Pairing of 14 active protons in the orbits above ²⁰⁸Pb: quasi-spin bounds

Above a frozen core, the model keeps four levels (h9/2, f7/2, i13/2, f5/2) at ε = 0, 0.9, 1.6, 2.8 MeV, with room for Ω = 5, 4, 7, 3 time-reversed pairs. All 14 protons are paired (seniority 0). With p_j pairs in level j, and S₊ = Σ S_j₊ creating a pair in any state,
H = 1.8 p₂ + 3.2 p₃ + 5.6 p₄ − G S₊S₋, G = 0.8 MeV.
Bound the lowest energy E in this sector.

Bounds are rounded outwards (lower ones down, upper ones up), and the terms that go into them to the safe side. Gaps come from the printed numbers, unless stated otherwise.

The levels are quasi-spins 5/2, 2, 7/2, 3/2, with S_j₊S_j₋ = p_j(Ω_j − p_j + 1). The Fermi sea p = (5, 2, 0, 0) gives E ≤ 3.6 − 0.8·(5·1 + 2·3) = −5.2. The total quasi-spin is ≤ 19/2, so its Casimir gives S₊S₋ ≤ 7·13 = 91 and E ≥ 3.6 − 0.8·91 = −69.2. The state φ that attains 91 fills each level to 7/19, and has energy (7/19)·46.4 − 72.8 ≤ −55.7.

Pair vibrations (RPA). Close the lowest level, with five pairs and energy 0. Let b = S_j₋/√Ω_j above and S_j₊/√Ω_j below. Then b†b is at most the number of excitations and [b, b†] ≤ 1, so Bogoliubov's sum of squares for true bosons, if stable, still bounds H from below. Give the bosons the coupling 0.07, and bound the other 0.73 of G by the Casimir. The modes solve
5/z + 4/(1.8 − z) + 7/(3.2 − z) + 3/(5.6 − z) = 1/0.07.
At z = 1.1 the left side is at most 4.55 + 5.72 + 3.34 + 0.67 < 1/0.07, so this chemical potential is stable, and the root below that is ≤ 0.69. Its shift from the closed level gives the zero-point energy, and the two extra pairs count at the chemical potential, so E ≥ 0 + 2·1.1 − (0.69 − 0) − 0.73·91 ≥ −65.0.

Schur complement. The state φ draws 7 of 19 places without replacement, so its energy variance is (7·12/18)·[178.72/19 − (46.4/19)²] ≤ 16.07. Orthogonal to φ the quasi-spin is ≤ 17/2, so S₊S₋ ≤ 6·12 and H ≥ 3.6 − 0.8·72 = −54. With φ's energy rounded down, the lower root of (−55.71 − E)(−54 − E) = 16.07 gives E ≥ −58.96.

Two-level pieces. Write H as a sum of three pieces, each with one step of the spectrum and a share of G, so that E is at least the sum of their minima. With q pairs above level k, a piece is tridiagonal in q, for two quasi-spins that Perron–Frobenius makes maximal.
k | piece | quasi-spins | q | lowest ≥
1 | 1.8 q − 0.288 S₊S₋ | 5/2, 7 | 2 to 7 | −17.481
2 | 1.4 q − 0.248 S₊S₋ | 9/2, 5 | 0 to 7 | −17.896
3 | 2.4 q − 0.264 S₊S₋ | 8, 3/2 | 0 to 3 | −22.003
Piece 1 has diagonal (−5.328, −7.272, −8.064, −7.704, −6.192, −3.528) and off-diagonal −0.288·(√180, √352, √450, √432, √280). Shifted by 17.481, its pivots are 12.2, 8.98, 6.17, 3.72, 1.67, 0.014 > 0.
Piece 2 has diagonal (−5.208, −7.032, −7.864, −7.704, −6.552, −4.408, −1.272, 2.856) and off-diagonal −0.248·(√210, √432, √600, √672, √630, √480, √252). Shifted by 17.896, its pivots are 12.7, 9.85, 7.33, 5.16, 3.33, 1.87, 0.807, 1.5 > 0.
Piece 3 has diagonal (−18.48, −15.816, −12.096, −7.32) and off-diagonal −0.264·(√210, √264, √180). Shifted by 22.003, its pivots are 3.52, 2.03, 0.854, 0.00014 > 0.
Summing all three, E ≥ −57.38.

Barta. No off-diagonal element of H is positive, so E is at least the least local energy Hψ/ψ of any ψ > 0. With the amplitude Π x_j^p_j on each placement of the 7 pairs, Hψ/ψ = Σ 2ε_j p_j − G[7 + (Σ p_j/x_j)(Σ (Ω_j − p_j) x_j)]. For x = 1, 0.878, 0.803, 0.697, the five lowest of the 86 fillings p and the highest are
(0, 4, 3, 0): 16.8 − 0.8·(7 + 8.2918·10.303) ≥ −57.145
(0, 0, 7, 0): 22.4 − 0.8·(7 + 8.71732·10.603) ≥ −57.144
(5, 2, 0, 0): 3.6 − 0.8·(7 + 7.27791·9.468) ≥ −57.126
(0, 0, 4, 3): 29.6 − 0.8·(7 + 9.2855·10.921) ≥ −57.126
(0, 3, 4, 0): 18.2 − 0.8·(7 + 8.3982·10.378) ≥ −57.126
(4, 0, 0, 3): 16.8 − 0.8·(7 + 8.30417·10.133) ≥ −56.117
So E ≥ −57.145.

The projected BCS state (S₁₊ + 0.89 S₂₊ + 0.81 S₃₊ + 0.69 S₄₊)⁷|0⟩/7! has a squared norm of about 6103, the t⁷ coefficient of (1 + t)⁵ (1 + 0.7921 t)⁴ (1 + 0.6561 t)⁷ (1 + 0.4761 t)³. It has ⟨p⟩ ≈ 2.24, 1.55, 2.39, 0.812 and, from unrounded values, Σ 2ε_j⟨p_j⟩ ≤ 15.0054 and ⟨S₊S₋⟩ ≥ 89.6933, so E ≤ 15.0054 − 0.8·89.6933 ≤ −56.749. Barta's least and greatest local energies Hψ/ψ for a converged ψ > 0 (86 components, 10 ms) give −56.751 ≤ E ≤ −56.750, with ⟨p⟩ ≈ 2.25, 1.55, 2.39, 0.821. That upper bound is a gain of 51.55 MeV on the sea, of which this projected state misses 0.0019%.

The column G = 0.8 gives the gap from each lower bound above to −56.750, as a share of that gain. The other two use their own gains, and retuned, unrounded bounds.
method | G = 0.2 | G = 0.8 | G = 3.2 | time
Casimir | 150% | 24% | 5.5% | <1 ms
bosons | 83% | 16% | 3.7% | 60 ms
Schur | 113% | 4.3% | 0.030% | <1 ms
two-level pieces | 24% | 1.2% | 0.068% | 20 ms
Barta | 18% | 0.77% | 0.040% | 20 ms